The vertical singlet–triplet gap of GeCl₂, by partitioning

GeCl₂ lies in the yz plane, with z pointing from Ge along the bisector of its two equal bonds. It has Ge–Cl = 2.21 Å and ∠ClGeCl = 101°. Ĥ is the Coulomb Hamiltonian of 14 electrons (52 more are frozen) in 10 orbitals: 13a₁² 9b₂² 14a₁² 5b₁² 3a₂² 10b₂² 15a₁² of Hartree–Fock (RHF) in cc-pVDZ, and the 3 virtual combinations closest to the STO-3G space. Its rounded integrals define a finite-basis problem, not the continuum one. Energies are in mEh, with totals counted from E(RHF) = −2994.431 Eh. The Fock levels are 13a₁ −675 (54% on Ge), 9b₂ −525 (80% on Cl), 14a₁ −497 (88% on Cl), 5b₁ −486 (90% on Cl), 3a₂ −460 (100% on Cl), 10b₂ −448 (100% on Cl), 15a₁ −390 (52% on Ge), 6b₁ 55 (91% on Ge), 11b₂ 213 (76% on Ge) and 16a₁ 215 (69% on Ge). Percentages are uncertified weights of orbitals on sets of like atoms and, below, of vectors in excitations i → a of the RHF determinant (only the largest are listed). The active orbitals are then relaxed to minimize the mean energy of the two states below (CASSCF), and keep their names.

Bound G = E(triplet) − E(singlet) between the lowest states of each spin in these orbitals (labels in C₂v), from growing sets of perturbatively selected configurations. Bounds are rounded outwards. Widths are taken from the printed bounds; other table entries, intermediate steps and diagnostics use unrounded values.

As an exception, the bounds on G come from the printed bounds on the two energies. The Ritz bound U is rounded up.

Each set starts from the heaviest configuration in its spin's lowest state, as found by an untimed diagonalization. The kept configurations give a Ritz bound U, with residual r. Replacing Ĥ's block among the others by anything smaller gives a lower bound, as a small Schur complement. Two choices are a flat floor q, and a scaled diagonal U + κ(D − U), with D each configuration's mean energy. The best q and κ are found from that whole block, and proved by Cholesky factorizations. For small r, the scaled bound is usually about U − e₂/κ, where e₂ = Σr²/(D − U) is the second-order correction.

The singlet (1294 ¹A₁ states) starts from RHF's occupations. Its largest second-order terms are 3.89 (15a₁² → 6b₁²), 3.39 (9b₂ 15a₁ → 11b₂ 16a₁) and 3.26 (13a₁ 15a₁ → 6b₁²). With a residual norm of 209.35 and q = 204, the flat bound is 103.03 − √(100.97² + 209.35²) > −129.5.
kept | ms | U | ‖r‖ | q | flat bound | e₂ | κ | scaled bound | state that limits κ
1 | 1500 | 2.1 | 209 | 204 | −129.5 | 47.5 | 0.46 | −82.7 | 50% 5b₁ → 6b₁
7 | 1200 | −11.7 | 184 | 208 | −117.5 | 33.1 | 0.48 | −73.3 | 39% 5b₁ → 6b₁
24 | 1400 | −31.3 | 111 | 239 | −73.4 | 11.4 | 0.50 | −53.8 | 29% 3a₂² → 6b₁²
87 | 1200 | −41.3 | 58.1 | 399 | −53.1 | 2.08 | 0.57 | −45.9 | 24% 10b₂² → 6b₁²
239 | 1300 | −42.82 | 28.1 | 562 | −44.26 | 0.408 | 0.57 | −43.58 | 24% 10b₂² → 6b₁²
582 | 2500 | −43.230 | 8.10 | 607 | −43.362 | 0.0282 | 0.64 | −43.280 | 33% 10b₂² → 6b₁²
With 239 kept, the scaled bound is 0.32 under the uncertified −43.258, and the flat one 1.0. Plain U − e₂ is no bound: with 24 kept it gives −42.7, above that −43.258.

The triplet (1748 ³B₁ states) starts from 15a₁ → 6b₁. Its largest second-order terms are 9.90 (13a₁ → 6b₁), 5.17 (14a₁ → 6b₁) and 3.55 (9b₂ 15a₁ → 6b₁ 11b₂). With a residual norm of 214.87 and q = 192, the flat bound is 147.15 − √(44.85² + 214.87²) ≈ −72.4.
kept | ms | U | ‖r‖ | q | flat bound | e₂ | κ | scaled bound | state that limits κ
1 | 3100 | 102.3 | 215 | 192 | −72.4 | 62.7 | 0.35 | −13.1 | 75% 14a₁ → 6b₁
7 | 3200 | 84.1 | 184 | 344 | −18.2 | 32.7 | 0.47 | 18.1 | 33% 3a₂ 10b₂ → 6b₁²
28 | 3300 | 67.2 | 130 | 344 | 8.8 | 15.4 | 0.48 | 33.6 | 33% 3a₂ 10b₂ → 6b₁²
112 | 2900 | 54.6 | 72.4 | 354 | 27.7 | 3.74 | 0.54 | 46.7 | 35% 14a₁ 5b₁ → 6b₁²
309 | 3400 | 51.19 | 28.0 | 540 | 49.25 | 0.433 | 0.61 | 50.41 | 13% 3a₂ 10b₂² → 6b₁² 11b₂
788 | 4800 | 50.771 | 7.17 | 780 | 50.686 | 0.0231 | 0.64 | 50.730 | 19% 3a₂ 10b₂² → 6b₁² 11b₂
With 309 kept, the scaled bound is 0.34 under the uncertified 50.746, and the flat one 1.5. Plain U − e₂ is no bound: with 7 kept it gives 51.4, above that 50.746. Ignoring the signs outside the kept 309, as Gershgorin's discs do, would cut κ from 0.61 to −0.62.

Factorizations show that no other symmetry of either spin in this space falls below its bound. Row by row, with the better lower bound, G lies in [−15.2, 185.0], [29.8, 157.4], [64.9, 121.0], [88.0, 100.5], [93.23, 94.77] and [93.960, 94.051]. The last is [2.5567, 2.5593] eV, with a width of 0.097% of the uncertified |G| = 94.00 mEh. In this space the singlet is lower, as row 2 is the first to show.

Varying ∠ClGeCl, with new orbitals and about 45% kept:
∠ClGeCl | singlet | energy | triplet | energy | G
90° | ¹A₁, 94% RHF's occupations | [−38.587, −38.543] | ³B₁, 91% 15a₁ → 6b₁ | [62.925, 62.969] | [101.468, 101.556]
101° | ¹A₁, 94% RHF's occupations | [−43.280, −43.230] | ³B₁, 92% 15a₁ → 6b₁ | [50.730, 50.771] | [93.960, 94.051]
110° | ¹A₁, 94% RHF's occupations | [−40.750, −40.704] | ³B₁, 93% 15a₁ → 6b₁ | [46.367, 46.404] | [87.071, 87.154]
130° | ¹A₁, 93% RHF's occupations | [−22.460, −22.406] | ³B₁, 93% 15a₁ → 6b₁ | [47.545, 47.584] | [69.951, 70.044]
150° | ¹A₁, 92% RHF's occupations | [4.669, 4.737] | ³B₁, 93% 15a₁ → 6b₁ | [58.122, 58.168] | [53.385, 53.499]
170° | ¹A₁, 90% RHF's occupations | [26.369, 26.425] | ³B₁, 94% 15a₁ → 6b₁ | [72.133, 72.178] | [45.708, 45.809]

So G falls at each step from 90° to 170°.